Bose–Hubbard model on the simple cubic lattice at fixed chemical potential: moment bootstrap

Each site of the infinite simple cubic lattice holds any number of bosons, n = b†b. A site has 6 neighbours.
H = −Σ_⟨ij⟩ (b_i†b_j + h.c.) + 3 Σ n_i(n_i − 1) − 3 Σ n_i.
Bound e, the lowest energy per site over all particle numbers.

Bounds and proved ranges are rounded outwards (lower ends down, upper ends up). Gaps come from the rounded bounds.

For a first lower bound, dropping (b_i − b_j)†(b_i − b_j) ≥ 0 from every bond leaves 3n(n − 1) − 9n on each site. For n = 0, 1, 2, … this convex function starts 0, −9, −12, −9, 0, so e ≥ −12.

Trial states give the upper bounds −8.421 from a mean-field product with ⟨n⟩ = 1.76 and |⟨b⟩| = 1.27; −8.449 from a product of clusters of 4 sites.

The bootstrap works with the moments of a large periodic lattice's ground state, which stays a ground state when averaged over the space group, complex conjugation and the global phase. Let 1 be a neighbour of site 0, and average over the choices. Then
e = −3⟨n⟩ + 3⟨b†²b²⟩ − 6⟨b₀†b₁⟩.
Minimizing this under constraints that the ground state obeys gives a lower bound. For any operators O, the matrix ⟨O†O′⟩ is positive (positivity), and ⟨[H, O]⟩ = 0 (stationarity). As no O can lower the energy, the matrix G(O, O′) = ½⟨O†[H, O′] + O′†[H, O]⟩ is positive too (stability). For example,
G(b, b) = 3⟨n⟩ − 6⟨b†²b²⟩ + 6⟨b₀†b₁⟩
G(b†, b†) = −3 + 9⟨n⟩ + 6⟨b†²b²⟩ − 6⟨b₀†b₁⟩
G(n, n) = 6⟨b₀†b₁⟩
G(b², b²) = −12⟨b†³b³⟩ + 12⟨b₀†²b₀b₁⟩
G(b†b², b†b²) = −3⟨b†²b²⟩ − 15⟨b†³b³⟩ − 6⟨b†⁴b⁴⟩ + 12⟨b₀†²b₀b₁⟩ + 6⟨b₀†³b₀²b₁⟩
G(b†², b†²) = 72⟨n⟩ + 72⟨b†²b²⟩ + 12⟨b†³b³⟩ − 24⟨b₀†b₁⟩ − 12⟨b₀†²b₀b₁⟩
G(b, b†b²) = −3⟨b†²b²⟩ − 6⟨b†³b³⟩ + 6⟨b₀†²b₀b₁⟩

The first rung is positivity for the operators 1, b₀², b₀³, and b, b† and n on site 0 and its 6 neighbours. Later rungs add stationarity and stability, which grow with the moments in use, and these groups of operators with their adjoints (not counting any that the first rung has):
hops (12 operators): b_i†b_j, n_j on bonds at site 0
far (36 operators): b within two steps
cubics (62 operators): b_i, n_i b_i, n_i b_j, b_i†b_j² on the hops' bonds
pairs (25 operators): b_i², b_i b_j there
quartics (37 operators): b_i†²b_i², b_i†²b_i b_j, n_i n_j there
integers: ⟨O†(n₀ − m)(n₀ − m − 1)O′⟩ is positive, for m = 0…3 and O of degree 2 or less
Each dual certificate is checked in interval arithmetic. Its residual is controlled by a priori bounds ⟨b†ᵏbᵏ⟩ ≤ 2.5, 3.8, 4.9, 7.8, … for k = 1, 2, …, which follow from G(bᵏ, bᵏ) ≥ 0.

Each row keeps the earlier constraints. Where there was a choice, the first column shows the gap that each candidate would leave, and the best was taken. Gaps to −8.449 are relative to the size of the best trial state's hopping energy, which is 9.62.
gap if added | added | moments | largest matrix | e ≥ | gap | seconds (other candidates excluded)
– | first rung | 9 | 8 | −12.001 | 37% | 0.03
– | stationarity and stability | 15 | 8 | −12.001 | 37% | 0.03
hops 7.1%, far 37%, cubics 13%, pairs 37%, quartics 28%, integers 37% | hops | 58 | 20 | −9.132 | 7.1% | 0.09
far 7.1%, cubics 4.5%, pairs 5.6%, quartics 4.1%, integers 7.1% | quartics | 138 | 57 | −8.847 | 4.1% | 0.2
far 4.1%, cubics 3.6%, pairs 4.1%, integers 3.9% | cubics | 355 | 57 | −8.792 | 3.6% | 1
far 2.5%, pairs 3.5%, integers 3.6% | far | 495 | 57 | −8.686 | 2.5% | 2
pairs 2.5%, integers 2.5% | pairs | 495 | 57 | −8.685 | 2.5% | 3
– | integers | 495 | 57 | −8.684 | 2.4% | 3
The last rung has 46 stationarity equations. Its gap is 5.8% without stability, 4.5%* without quartics, 3.9% without hops, 3.9% without cubics, 3.5% without far, 2.5% without stationarity, 2.5% without pairs and 2.5% without integers. An asterisk means that the solver stalled short of the optimum, and the entry is the best that was certified with those constraints or some of them.

Some optimal moments of the first and last rungs follow. They are uncertified, and quantities at an optimum use their unrounded values. Extremizing a moment on the last rung, with the energy held below the best trial state's, proves a range for it. A dash marks a first-rung moment that isn't in e.
moment | first rung | last rung | proved range
⟨n⟩ | 2.00 | 1.78 | 1.70 to 1.85
⟨b†²b²⟩ | 2.00 | 2.15 | 1.95 to 2.33
⟨b₀†b₁⟩ | 2.00 | 1.63 | 1.52 to 1.69
⟨n₀n₁⟩ | – | 3.08 | 2.83 to 3.32
⟨b†³b³⟩ | – | 1.68 | 1.40 to 1.90
At the last optimum, G(b, b†b²)² ≤ G(b, b) G(b†b², b†b²) reads 2.15² ≤ 2.23 × 5.76. The density is strictly between 1 and 2, which excludes a Mott insulator of integer filling. In all, −8.684 ≤ e ≤ −8.449. Fitted to the last rung's moments, the operator A ≈ b₀ + 0.42n₀b₀ − 0.26 Σ_j b_j + 0.02n₀ Σ_j b_j − 0.033 Σ_j n_j b_j has ⟨A†A⟩ = 0.0043 before rounding, against 1.8 for its first term alone, so its square is a nearly tight constraint.

With stationarity, stability, hops, quartics and cubics added, at other chemical potentials:
coefficient of Σ n | e ≥ | trial state's e | ⟨n⟩
0 | −4.21 | −3.93 | 1.09 to 1.35
−3/2 | −6.30 | −5.99 | 1.36 to 1.62
−9/2 | −11.68 | −11.31 | 1.89 to 2.14
−6 | −14.95 | −14.55 | 2.16 to 2.40